Ground state of a quantum graph with one independent loop and three Dirichlet ends

The wires are AC, AD, CE, EG, FI, JK, JL, DO of length 1; AB, DG, EF, FH, GJ, CO, JO of length 2. On each, the Hamiltonian is −d²/dx². At an end marked O, ψ = 0. At the vertices A to L, ψ is continuous and its outgoing slopes add up to zero. Bound the lowest level λ₁.

Bounds are rounded outwards (lower ones down, upper ones up), and the tabulated energies are rounded up. Gaps come from the printed bounds.

The total length is 22, and cutting AB, EF, FH, FI, JK or JL would isolate a part from O, so rearrangement onto an interval with one free end gives λ₁ ≥ π²/1936 ≥ 0.00509.

The torsion function w solves −w″ = 1. Its vertex values, named after the vertices, obey Σ(own − neighbour's)/ℓ = Σℓ/2, summed over a vertex's wires, of lengths ℓ:

5A − B − 2C − 2D = 4
−A + B = 2
−2A + 5C − 2E = 4
−2A + 5D − G = 4
−2C + 5E − F − 2G = 4
−E + 4F − H − 2I = 5
−D − 2E + 4G − J = 5
−F + H = 2
−2F + 2I = 1
−G + 6J − 2K − 2L = 6
−2J + 2K = 1
−2J + 2L = 1

So (A, B, C, D, E, F, G, H, I, J, K, L) = (846, 994, 866, 604, 1171, 1763, 1032, 1911, 1800, 812, 849, 849)/74.

wire | ℓ | w, with x from the first end | maximum | ∫w | ∫w²
AB | 2 | 423/37 + 2x − x²/2 | 497/37 at B | 25.532 | 326.641
AC | 1 | 423/37 + 57x/74 − x²/2 | 11.73 at x = 57/74 | 11.651 | 135.751
AD | 1 | 423/37 − 205x/74 − x²/2 | 423/37 at A | 9.881 | 98.519
CE | 1 | 433/37 + 171x/37 − x²/2 | 15.82 at E | 13.847 | 193.152
DG | 2 | 302/37 + 144x/37 − x²/2 | 516/37 at G | 22.775 | 264.965
EF | 2 | 1171/74 + 5x − x²/2 | 23.82 at F | 40.315 | 823.373
EG | 1 | 1171/74 − 51x/37 − x²/2 | 15.82 at E | 14.968 | 224.350
FH | 2 | 1763/74 + 2x − x²/2 | 25.82 at H | 50.315 | 1266.527
FI | 1 | 1763/74 + x − x²/2 | 900/37 at I | 24.158 | 583.615
GJ | 2 | 516/37 − 18x/37 − x²/2 | 516/37 at G | 25.586 | 328.829
JK | 1 | 406/37 + x − x²/2 | 11.47 at K | 11.306 | 127.855
JL | 1 | 406/37 + x − x²/2 | 11.47 at L | 11.306 | 127.855
CO | 2 | 433/37 − 359x/74 − x²/2 | 433/37 at C | 12.369 | 99.371
DO | 1 | 302/37 − 567x/74 − x²/2 | 302/37 at D | 4.164 | 22.895
JO | 2 | 406/37 − 166x/37 − x²/2 | 406/37 at J | 11.640 | 87.853

For a positive function, the least value of −w″/w is a lower bound (Barta), so λ₁ ≥ 1/max w ≥ 0.03872. As a trial state, w gives λ₁ ≤ ∫w/∫w² ≈ 289.813/4711.55, at most 0.06152.

Grounding one more vertex (ψ = 0 there) gives a lowest level of at most λ₂. The new torsion function peaks at 813/41 for A, 23.31 for B, 301/18 for C, 549/26 for D, 10 for E, 9.251 for F, 345/22 for G, 10.61 for H, 10.15 for I, 133/6 for J, 23.66 for K and 23.66 for L. With F grounded it has A = 3553/490, B = 4533/490, C = 219/35, D = 257/49, E = 1566/245, G = 1892/245, H = 2, I = 1/2, J = 1926/245, K = 4097/490, L = 4097/490 and peaks at B, so Barta gives λ₂ ≥ 0.108.

The energy of w is 289.813/4711.55 ≈ 0.06151, and its variance is 22/4711.55 − 0.06151² ≈ 0.000886. Temple's bound is 0.06151 − 0.000886/(0.108 − 0.06151), so λ₁ ≥ 0.04245, above Barta's 0.03872. Each further step solves −v″ = w and replaces w by v. The table gives its energy and variance, and Temple's bound both with λ₂ ≥ 0.108 and with λ₂ ≥ 0.172, which an exact count of levels proves.

step | upper | variance | lower, with 0.108 | with 0.172 | smaller gap/upper | time so far
1 | 0.061512 | 0.000886 | 0.04245 | 0.05349 | 13% | <1 ms
2 | 0.05756 | 5.62×10⁻⁵ | 0.05644 | 0.05706 | 0.87% | 2 ms
3 | 0.05712274 | 6.18×10⁻⁶ | 0.057001 | 0.057068 | 0.096% | 5 ms
4 | 0.0570750 | 6.8×10⁻⁷ | 0.0570616 | 0.0570690 | 0.011% | 7 ms